A moment bootstrap for the ionic Hubbard model on the rectangular lattice at n = 1

Spin-½ electrons move on an infinite two-dimensional lattice with sites A and B in each cell. Each cell's bonds, with the far end's cell offset in brackets, are of two types:
  α (chains): A–B, B–A(1,1), with t = 1
  β (between chains): B–A(1,0), B–A(0,1), with t = 0.3
Each site has four bonds.

  H = −Σ_bonds t T_ij + Σ_sites [(U/2) q_i² + ε q_i],

with T_ij = Σ_σ (c†_iσ c_jσ + h.c.) and q_i = n_i − 1. Here U = 12; ε = 1 on A; ε = −1 on B. There is n = 1 electron per site, and e is the ground-state energy per site. Which families of operators raise the lower bound on e most?

Bounds on e are rounded outwards (lower ones down, upper ones up). Gaps and percentages come from the rounded bounds.

For any operators O_a, the matrix ⟨O_a† O_b⟩ is positive semidefinite. The expectation values (moments) of a ground state averaged over the symmetries of H, particle–hole included, obey this. So the least energy of all symmetric moments that do, and that have the given density, is a lower bound, which a sum of squares certifies. Sites are named by position, so B10 is site B of cell (1,0). The equations of motion
  [c↑(A11), H] = −[c↑(B00) + c↑(B11)] − 0.3 [c↑(B01) + c↑(B10)] + c↑(A11) + 12(n↓(A11) − ½) c↑(A11),
  [c↑(B00), H] = −[c↑(A00) + c↑(B00) + c↑(A11)] + 12(n↓(B00) − ½) c↑(B00) − 0.3 [c↑(A01) + c↑(A10)]
suggest which O to try.

Positive density matrices on single bonds, kept throughout, give e ≥ −0.9877. At that optimum the amplitudes g = ⟨c†_i↑ c_j↑⟩ around site A have Σg² = 4 × 0.3311² ≈ 0.439, above Pauli's limit ⟨n↑⟩(1 − ⟨n↑⟩) = 0.482 × 0.518 ≈ 0.250. Operators are taken from windows: those of radius 0 to 3, counted in bonds, around the sites B00 A01 hold 2, 8, 18 and 32 sites. Taking as O every c_i and c†_i in the largest window gives −0.8303. That optimum has Σg² = 2 × 0.215² + 2 × 0.212² ≈ 0.182. The site is empty, spin up, spin down or doubly occupied with probabilities 0.033, 0.475, 0.475 and 0.017, for which Cauchy–Schwarz allows 0.475(√0.033 + √0.017)² ≈ 0.046, so no state has these moments. Adding b_iσ = (2n_i,−σ − 1)c_iσ gives −0.3405. With windows of radius 0, 1, 2 and 3 this bound is −0.9877, −0.3520, −0.3412 and −0.3405.

Upper bounds come from trial states. Uncorrelated sites, filled at random so as to minimize just the on-site terms, have energy 0. A Hartree–Fock state (local spins up to 0.48, hardly any net spin) gives e ≤ −0.1842. Separate strips holding 3/4 of the bonds, in matrix-product states of bond dimension 120, give e ≤ −0.2346. A gap is the distance from a lower bound to −0.2346, relative to the energy 0.2346 gained over the uncorrelated sites.

Each round now tries every remaining family and keeps the best. One-site operators fill the window of radius 2, and the others that of radius 1, which has 9 bonds. Here a pair i, j is a bond; a triple i, j, k is any three connected sites; l is two bonds from i; S is the spin. Adjoints and all spin components are included. The 4-site ρ is the density matrix of the sites B00 A01 B01 A11. A ground state also has ⟨[H, O]⟩ = 0, which is tried for number-conserving O of low degree whose equation needs no new moments. Trials above a size limit were skipped. Each entry is the rise of the rounded lower bound, in percent of the distance 0.1059 from −0.3405 to the upper bound, and 0 stands for anything under 0.05.
family | new moments at first | round 1 | round 2 | round 3 | round 4 | round 5 | round 6
{n_i, n_i², S_i, c†_i c_j} | 158 | 0 | 0 | 0 | 0.1 | 0.5 | kept
{c_i c_i, c_i c_j} | 56 | 0 | 0 | 0 | 0 | 0 | 0
q_i c_j | 142 | 13.3 | 0.6 | 0.4 | 0.3 | 0.3 | 0.3
S_i c_j | 164 | 53.7 | kept | kept | kept | kept | kept
c†_i c_j c_j | 142 | 2.1 | 0.6 | 0.6 | 0.5 | kept | kept
q_i q_j | 13 | 0 | 0 | 0 | 0 | 0 | 0
{c†_i b_j, b†_i b_j} | 223 | 0 | 0 | 0 | 0 | 0 | not tried
S_i b_j | 164 | 52.2 | 15.4 | kept | kept | kept | kept
c†_i c_j c_k | 1334 | 5.0 | not tried | not tried | not tried | not tried | not tried
q_i c_l | 229 | 0.1 | 0.1 | 0 | 0.1 | not tried | not tried
S_i c_l | 273 | 7.6 | 6.7 | 3.1 | kept | kept | kept
S_i S_l | 50 | 0 | 0 | 0 | 0 | 0 | 0.1
4-site ρ | 275 | 0 | 2.5 | 1.5 | 0.4 | 0.4 | 0.3
⟨[H, O]⟩ = 0 | 0 | 0 | 0.1 | 0 | 0.1 | 0.1 | 0.1
Once S_i c_j is in, the gain from 4-site ρ grows from 0% to 2.5%. Most of what S_i b_j offered in round 1 is also supplied by S_i c_j. Most of what q_i c_j offered in round 1 is also supplied by S_i c_j.

In the ladder each row adds to those above it. The last columns are some uncertified means at one optimum. Sums and limits use their unrounded values.
added | moments | largest matrix | seconds for this solve alone | lower bound | gap | q_i² on A | q_i² on B | T_ij on α | T_ij on β | S_i·S_j on β | Σg² | its Cauchy–Schwarz limit
bonds only | 18 | 4 | <0.1 | −0.9877 | 321% | 0.128 | 0.128 | 1.325 | 1.325 | −0.654 | 0.439 | 0.110
c_i | 50 | 32 | <0.1 | −0.8303 | 254% | 0.050 | 0.050 | 0.861 | 0.846 | −0.708 | 0.182 | 0.046
b_i | 114 | 64 | 0.1 | −0.3405 | 45% | 0.050 | 0.050 | 0.580 | 0.155 | −0.319 | 0.045 | 0.047
S_i c_j | 278 | 82 | 0.3 | −0.2836 | 21% | 0.048 | 0.048 | 0.523 | 0.109 | −0.159 | 0.036 | 0.044
S_i b_j | 497 | 100 | 0.9 | −0.2673 | 14% | 0.046 | 0.046 | 0.498 | 0.100 | −0.177 | 0.032 | 0.043
S_i c_l | 908 | 124 | 3 | −0.2640 | 13% | 0.045 | 0.045 | 0.495 | 0.084 | −0.094 | 0.032 | 0.042
c†_i c_j c_j | 1163 | 142 | 3 | −0.2635 | 12% | 0.045 | 0.045 | 0.493 | 0.084 | −0.095 | 0.031 | 0.042
{n_i, n_i², S_i, c†_i c_j} | 1289 | 142 | 4 | −0.2630 | 12% | 0.045 | 0.045 | 0.492 | 0.083 | −0.091 | 0.031 | 0.042
q_i c_j | 1574 | 160 | 7 | −0.2627 | 12% | 0.044 | 0.044 | 0.491 | 0.082 | −0.090 | 0.031 | 0.041
A spin with four neighbours has Σ_j S_i·S_j ≥ −1.5. In the row 'b_i', site A holds a spin with probability 0.950, which allows −1.425, yet the sum is −1.792. The later rows respect this to 0.01 at that site.

From the bound −0.2627 after round 6, leaving out c_i costs 0.0297; b_i costs 0.0142; S_i b_j costs 0.0118; S_i c_j costs 0.0094; S_i c_l costs 0.0036; {n_i, n_i², S_i, c†_i c_j} costs 0.0005; c†_i c_j c_j costs 0.0004; q_i c_j costs 0.0003.

The gap 0.0281 of the best bound splits among the terms of H by the difference of their uncertified means:
term | coefficient per site | mean in the bound | in the best trial state | part of the gap
q_i² on A | 3 | 0.0444 | 0.0387 | −0.017
q_i on A | 0.5 | −0.0130 | −0.0117 | 0.001
q_i² on B | 3 | 0.0444 | 0.0387 | −0.017
q_i on B | −0.5 | 0.0130 | 0.0117 | 0.001
T_ij on α bonds | −1 | 0.4910 | 0.4461 | 0.045
T_ij on β bonds | −0.3 | 0.0823 | 0.0310 | 0.015

Result: −0.2627 ≤ e ≤ −0.2346, a gap of 12%. The best mean-field energy found, −0.1842, is too high by 0.0504 to 0.0785.